Freezing one spin at a time: a lower bound for a pentagonal antiprism in the Hubbard model

The 10 sites have one orbital each, and the 20 bonds are 1–2–…–10, 1–3, 1–9, 1–10, 2–4, 2–10, 3–5, 4–6, 5–7, 6–8, 7–9 and 8–10. The Hamiltonian is H = −t Σ hᵢⱼ + U Σ nᵢ↑nᵢ↓, where hᵢⱼ = Σσ (c†ᵢσ cⱼσ + h.c.) hops along a bond. Here t = 1 and U = 1, so energies are in units of t.

We bound E₀, the lowest energy of this finite lattice model with 10 electrons, from below using only 10×10 matrices.

Bounds are rounded outwards (lower ones down, upper ones up), unless marked “about”. Percentages come from the printed numbers.

The one-electron levels are −4, −2.236 (twice), 0, 1 (four times) and 2.236 (twice), so 10 free electrons leave an open shell, with two in the four orbitals at 1. Minimizing the one-body part and the interaction separately gives about −14.94. From above, the best determinant found, which breaks spin symmetry with |n↑ − n↓| up to 0.42, gives −12.572 and a Lanczos vector of spin 0 over 63,504 determinants gives E₀ ≤ −12.709, a correlation energy of 0.137.

Every multiplet has a state with five electrons of each spin. Write H = H↑ + H↓, where H↑ has the up spins' one-body terms and half of the interaction. The down electrons don't move in H↑ (a Falicov–Kimball model), so its minimum is found by freezing them on five sites, raising those by 0.5, and filling the lowest five levels. H↓ has the same minimum. There are 252 patterns, in 16 symmetry classes, and all were bounded in interval arithmetic in <0.01 s. These are the lowest eight and the highest two. A bond is cut if just one of its ends holds a frozen electron.

frozen on | equivalent patterns | bonds cut | moving electrons there | energy ≥
{1, 2, 3, 6, 7} | 20 | 12 | 1.76 | −6.5313
{1, 2, 4, 6, 7} | 10 | 12 | 1.78 | −6.5247
{1, 2, 3, 6, 8} | 10 | 12 | 1.82 | −6.5187
{1, 3, 4, 6, 8} | 20 | 12 | 1.84 | −6.5120
{1, 2, 5, 6, 8} | 20 | 14 | 1.77 | −6.5018
{1, 2, 4, 5, 7} | 20 | 12 | 1.81 | −6.4903
{1, 2, 3, 5, 8} | 20 | 12 | 1.84 | −6.4858
{1, 2, 3, 4, 7} | 20 | 10 | 1.85 | −6.4837
{1, 3, 4, 5, 7} | 10 | 10 | 2.02 | −6.3451
{1, 3, 5, 7, 9} | 2 | 10 | not unique | −6.3092

With {1, 2, 3, 6, 7} frozen, the filled levels are −3.764, −2.147, −1.841, 0.221 and 1, and the next is 1.145. Before rounding, the filled levels add up to the table's first energy, so E₀ ≥ 2×(−6.5313) = −13.0626. That closes 84% of the distance from −14.94 to the upper bound and leaves 258% of the correlation energy. A term Σ wᵢ(nᵢ↑ − nᵢ↓) can be moved from one half to the other, but all sites are equivalent and the bound is concave in w, so that gains nothing. For other U and electron numbers N the same steps give:

U | N | a lowest pattern at w = 0 | bonds cut | E₀ ≥ | E₀ ≤ (determinant)
−4 | 10 | {1, 2, 5, 6, 8} | 14 | −28.859 | −26.706
0.5 | 10 | {1, 2, 3, 6, 7} | 12 | −13.974 | −13.750
2 | 10 | {1, 2, 3, 6, 7} | 12 | −11.412 | −10.284
4 | 10 | {1, 2, 5, 6, 8} | 14 | −8.859 | −6.463
8 | 10 | {1, 2, 5, 6, 8} | 14 | −5.824 | −3.424
16 | 10 | {1, 2, 4, 5, 8} | 14 | −3.299 | −1.741
1 | 4 | {1, 6} | 8 | −12.288 | −12.172
1 | 6 | {1, 4, 7} | 12 | −16.123 | −16.044
1 | 8 | {1, 2, 5, 8} | 14 | −15.522 | −15.344
1 | 12 | {1, 2, 3, 6, 7, 8} | 12 | −10.217 | −9.744
1 | 14 | {1, 2, 3, 4, 5, 6, 7} | 6 | −6.467 | −6.164
1 | 16 | {1, 2, 3, 4, 5, 6, 7, 9} | 6 | −2.623 | −2.544